The 6fδ level of LiH³⁺ at R = 3 bohr

An electron in ℝ³ has H = −½Δ − 3/r_A − 1/r_B in atomic units, with A and B fixed 3 apart. In ξ = (r_A+r_B)/3 and η = (r_B−r_A)/3, 6fδ has axial angular momentum m = 2, 2 nodes in ξ and one node in η. We enclose the 6fδ eigenvalue E.

Bounds are rounded outwards (lower ones down, upper ones up). Gaps and percentages come from the printed numbers, unless stated otherwise.

At R = 0 the level is the 6f state of charge 4, at −2/9. 5dδ and 6fδ never cross, so at large R they end at −9/50 (n = 5 on A) and −1/8 (n = 6 on A), 6fδ with parabolic numbers n₁ = 2, n₂ = 1. The united-atom series −2/9 estimates −0.2222, without proof.

With E = −(2/9)p², 2r_Ar_B(H−E) splits into
X = −∂(ξ²−1)∂ + 4/(ξ²−1) + p²(ξ²−1) − 12ξ on ξ > 1 and Y = −∂(1−η²)∂ + 4/(1−η²) + p²(1−η²) − 6η on |η| < 1.
Let α be X's third eigenvalue, and β Y's second. Both grow with p, and they cancel at the p of 6fδ. So any p and λ with α ≥ λ ≥ −β prove E ≥ −(2/9)p², and the reverse inequalities prove the reverse.

For a lower bound take p = 1.1 and λ = −10, and put ν = 12/2p = 60/11 and x = 2.2(ξ−1). Expand in Laguerre functions, f = x e^(−x/2) Σ cₖLₖ⁽²⁾(x), whose squared norms go as the binomials C(k+2,2). X is the diagonal 4.4(k+3/2) − ν(ν−1) − 12, plus D†D with D = x d/dx + x/2 − 49/11, minus 4.4/(x+4.4). D†D is a sum of squares that link neighbouring k. The last term is −1 plus more squares, since f²x/(x+4.4) is the minimum of (f−d)² + xd²/4.4 over a second series d with coefficients dₖ. Dropping the squares that reach k ≥ 5 can only lower X + 10. It leaves a diagonal tail ≥ 1.30 and this form, exact in the proof and rounded here:
−20.70c₀² − 48.89c₁² − 71.39c₂² − 74.98c₃² − 46.46c₄² + (3.455c₀ + 3c₁)² + 3(2.455c₁ + 4c₂)² + 6(1.455c₂ + 5c₃)² + 10(0.4545c₃ + 6c₄)² + (c₀ − d₀)² + 3(c₁ − d₁)² + 6(c₂ − d₂)² + 10(c₃ − d₃)² + 15(c₄ − d₄)² + 0.6818(d₀ − d₁)² + 2.727(d₁ − d₂)² + 6.818(d₂ − d₃)² + 13.64(d₃ − d₄)².
Gaussian elimination, here and below on the exact form, gives the pivots 1.68 (d₀), −8.36 (c₀), 6.15 (d₁), −7.96 (c₁), 14.6 (d₂), 94.8 (c₂), 27.0 (d₃), 64.9 (c₃), 21.5 (d₄), 309 (c₄). Each negative one counts an eigenvalue under λ, and with 2 negative pivots, α ≥ −10.

On series Σ (2l+1)uₗPₗ⁽²⁾(η) of associated Legendre functions, Y − 10 has the form Σ C(l+2,4)[(2l+1)(l²+l−16)uₗ² + 6(l+3)(uₗ−uₗ₊₁)² + 1.21(l+3)(l+4)(uₗ−uₗ₊₂)²/(2l+3)]. Dropping the squares that reach l ≥ 7 leaves a tail ≥ 40 and this symmetric 5×5 band matrix:
l | diagonal | to l+1 | to l+2 | pivot
2 | −14.81 | −30 | −5.186 | −14.8
3 | 98.23 | −180 | −28.23 | 159
4 | 1448 | −630 | −92.4 | 1269
5 | 7728 | −1680 | – | 7380
6 | 25432 | – | – | 25021
With one negative pivot, β ≥ 10 and E ≥ −(2/9)(1.1)² ≥ −0.269.

For an upper bound keep every square, but set the coefficients with k ≥ 5 or l ≥ 7 to zero, which can only raise α and β. At p = 0.99, λ = −12.7 and ν = 200/33, X + 12.7 gives
−25.03c₀² − 63.21c₁² − 102.7c₂² − 131.5c₃² − 137.9c₄² + (4.061c₀ + 3c₁)² + 3(3.061c₁ + 4c₂)² + 6(2.061c₂ + 5c₃)² + 10(1.061c₃ + 6c₄)² + 15(0.06061c₄)² + (c₀ − d₀)² + 3(c₁ − d₁)² + 6(c₂ − d₂)² + 10(c₃ − d₃)² + 15(c₄ − d₄)² + 0.7576(d₀ − d₁)² + 3.030(d₁ − d₂)² + 7.576(d₂ − d₃)² + 15.15(d₃ − d₄)² + 26.52d₄²,
with pivots 1.76 (d₀), −8.11 (c₀), 6.48 (d₁), −6.86 (c₁), 15.6 (d₂), 159 (c₂), 28.7 (d₃), 13.9 (c₃), 47.6 (d₄), −54.6 (c₄), so α < −12.7. Y − 12.7 gives Σ C(l+2,4)[(2l+1)(l²+l−18.7)uₗ² + 6(l+3)(uₗ−uₗ₊₁)² + 0.9801(l+3)(l+4)(uₗ−uₗ₊₂)²/(2l+3)]:
l | diagonal | to l+1 | to l+2 | pivot
2 | −29.30 | −30 | −4.200 | −29.3
3 | −1.631 | −180 | −22.87 | 29.1
4 | 1065 | −630 | −74.84 | 3.81
5 | 6873 | −1680 | – | −147975
6 | 27149 | – | – | 27579
With 2 negative pivots, β < 12.7 and E < −0.217.

Keeping N Laguerre and L Legendre terms, and tuning p, gives these bounds on E. The spreads are the distances between the two bounds on α, and on β, at the true p.
N | L | α spread | β spread | lower | upper | gap/(−E) | time
0 | 0 | – | – | −0.462 | none | – | 5 ms
4 | 3 | 9 | 1 | −0.281 | −0.213 | 31% | 7 ms
5 | 5 | 5 | 0.002 | −0.245 | −0.219 | 12% | 7 ms
6 | 5 | 1 | 0.002 | −0.2238 | −0.2191 | 2.1% | 8 ms
8 | 5 | 2×10⁻⁸ | 0.002 | −0.219180 | −0.219161 | 0.0087% | 7 ms
8 | 7 | 2×10⁻⁸ | 3×10⁻⁷ | −0.2191615507 | −0.2191615477 | 1.4×10⁻⁶% | 8 ms
The first row, with no squares, solves 14p + 6/p − 36/p² = 7. With long cuts but one whole group of squares omitted, the bound is −0.350 without D†D (60% too low), −0.283 without 6(1−η) (29% too low), −0.2256 without p²(1−η²) (2.9% too low) and −0.2235 without the differences of the dₖ (2.0% too low). The estimate −0.2222 was 1.4% too low.

Uncertified, the eigenfunctions of X and Y for 6fδ have ⟨ξ⟩ = 4.069, ⟨ξ²⟩ = 25.62, ⟨η⟩ = 0.015 and ⟨η²⟩ = 0.302. So ⟨1/r_A⟩ = (2/3)(4.069 + 0.015)/(25.62 − 0.302) = 0.108, ⟨1/r_B⟩ = (2/3)(4.069 − 0.015)/(25.62 − 0.302) = 0.107. Their unrounded values give ⟨−½Δ⟩ = 0.210 and, by the virial theorem, dE/dR = 0.0029.

Changing the number of η nodes from 1, cuts that reach a gap of 0.01% before rounding give:
level | ξ, η nodes | p | N | L | E
5dδ | 2, 0 | 1.1 | 5 | 5 | [−0.29051, −0.29049]
6fδ | 2, 1 | 0.99 | 7 | 5 | [−0.21918, −0.21916]
7gδ | 2, 2 | 0.86 | 9 | 6 | [−0.16434, −0.16433]
8hδ | 2, 3 | 0.75 | 12 | 7 | [−0.12576, −0.12575]
9iδ | 2, 4 | 0.67 | 15 | 8 | [−0.099160, −0.099159]